The transverse-field Ising model on a 4×4 grid, at Γ = 2

With Pauli matrices on 16 sites, H = C − Γ Σ Xᵢ and C = Σ J ZᵢZⱼ over 24 bonds:
J = 2 on 1–2, 1–5, 2–3, 3–4, 4–8, 5–9, 8–12, 9–13, 12–16, 13–14, 14–15, 15–16
J = 1 on 2–6, 3–7, 5–6, 7–8, 9–10, 10–14, 11–12, 11–15
J = −1 on 6–7, 6–10, 7–11, 10–11
Bound the lowest energy E₀.

Bounds are rounded outwards (lower ones down, upper ones up), and the values g(b) are rounded down before they are summed. Errors come from the printed bounds.

C is least, −28, in 14 configurations, such as {2,4,5,7,10,12,13,15} down, which frustrates 6–7, 6–10, 7–11, 10–11. So −28 − 16×2 = −60 ≤ E₀ ≤ −32, the energy with every X = 1. Give each site half of its bonds' energy, of size at most ½Σ|J|. Xᵢ anticommutes with that, so E₀ ≥ −8×√(2² + 2²) − 8×√(2² + 2.5²) ≥ −48.240.

No off-diagonal element is positive, so E₀ ≥ min Hψ/ψ over configurations, for any ψ > 0 (Barta). Take ψ = r^(C/2) with r = 0.809. If flipping site i raises C by 2bᵢ, then Hψ/ψ = Σ g(bᵢ) with g(b) = −b/2 − 2×0.809ᵇ, which is at least −3.194 at b = 5, −2.857 at 4, −2.559 at 3, −2.309 at 2, −2.118 at 1, −2 at 0, −1.973 at −1, −2.056 at −2, −2.278 at −3, −2.67 at −4, −3.272 at −5. The worst configuration at 7 of the 27 values of C:
C | configurations | down spins of the worst | Hψ/ψ
−28 | 14 | {2,4,5,7,10,12,13,15} | 8g(5) + 4g(4) + 4g(0) ≥ −44.98
−24 | 28 | {2,4,5,6,7,12,13,15} | 4g(5) + 4g(4) + 4g(3) + 2g(2) + 2g(−2) ≥ −43.17
−22 | 160 | {2,4,5,7,10,11,12,13} | 5g(5) + 3g(4) + g(3) + 3g(2) + g(1) + 2g(0) + g(−3) ≥ −42.423
−8 | 3940 | {2,4,5,7,10,13} | 4g(5) + 3g(4) + 2g(1) + 3g(0) + 2g(−4) + 2g(−5) ≥ −43.467
0 | 8208 | {1,3,6,9} | 4g(5) + g(4) + 6g(0) + g(−4) + 4g(−5) ≥ −43.391
10 | 3488 | {1,3,6} | 2g(5) + g(4) + g(1) + 4g(0) + g(−2) + 2g(−4) + 5g(−5) ≥ −43.119
28 | 14 | {} | 4g(0) + 4g(−4) + 8g(−5) ≥ −44.856
The other 20 values of C give at least −43.181, so Barta's bound is E₀ ≥ −44.98.

The eigenvector certifies −40.48125 ≤ E₀ ≤ −40.48124. It has mean X ≈ 0.67, and weight ≈ 0.26 on the 14 minima of C. Optimized Barta and Rayleigh bounds, with sizes counted after symmetry, and errors from that upper end relative to the 8.48124 that it gains below −32:
  log ψ ∝ C (1 parameter, 0.1 s): −44.957 (53%) and −39.720 (9.0%)
  a weight per bond (4 parameters, 0.1 s): −44.557 (48%) and −39.742 (8.7%)
  + ZᵢZⱼ at distance 2 (10 parameters, 0.4 s): −41.979 (18%) and −40.224 (3.0%)
  + all ZᵢZⱼ (21 parameters, 0.5 s): −41.378 (11%) and −40.414 (0.79%)
  + any function of each bᵢ (24 parameters, 0.7 s): −41.087 (7.1%) and −40.425 (0.66%)
Minimizing ⟨H⟩ subject only to ⟨O†O⟩ ≥ 0 needs no enumeration. It gives −41.651 (14%; 66 moments) with O spanned by 1 and single Paulis, −41.651 (14%; 142 moments) with bond ZZ too and −40.715 (2.8%; 946 moments, 2 s) with all bond strings.

The two simple lower bounds at other fields, each retuned, with wC shared out among the sites and the rest bounded by C's minimum:
Γ | w | anticommutation ≥ | r | Barta ≥ | E₀ ≤
0.25 | 0.15 | −30.53 | 0.54 | −29.18 | −28.73
1 | 0.55 | −38.10 | 0.714 | −34.53 | −32.30
3 | 1 | −60.09 | 0.8582 | −57.69 | −53.28
10 | 1 | −164.05 | 0.9517 | −163.28 | −161.50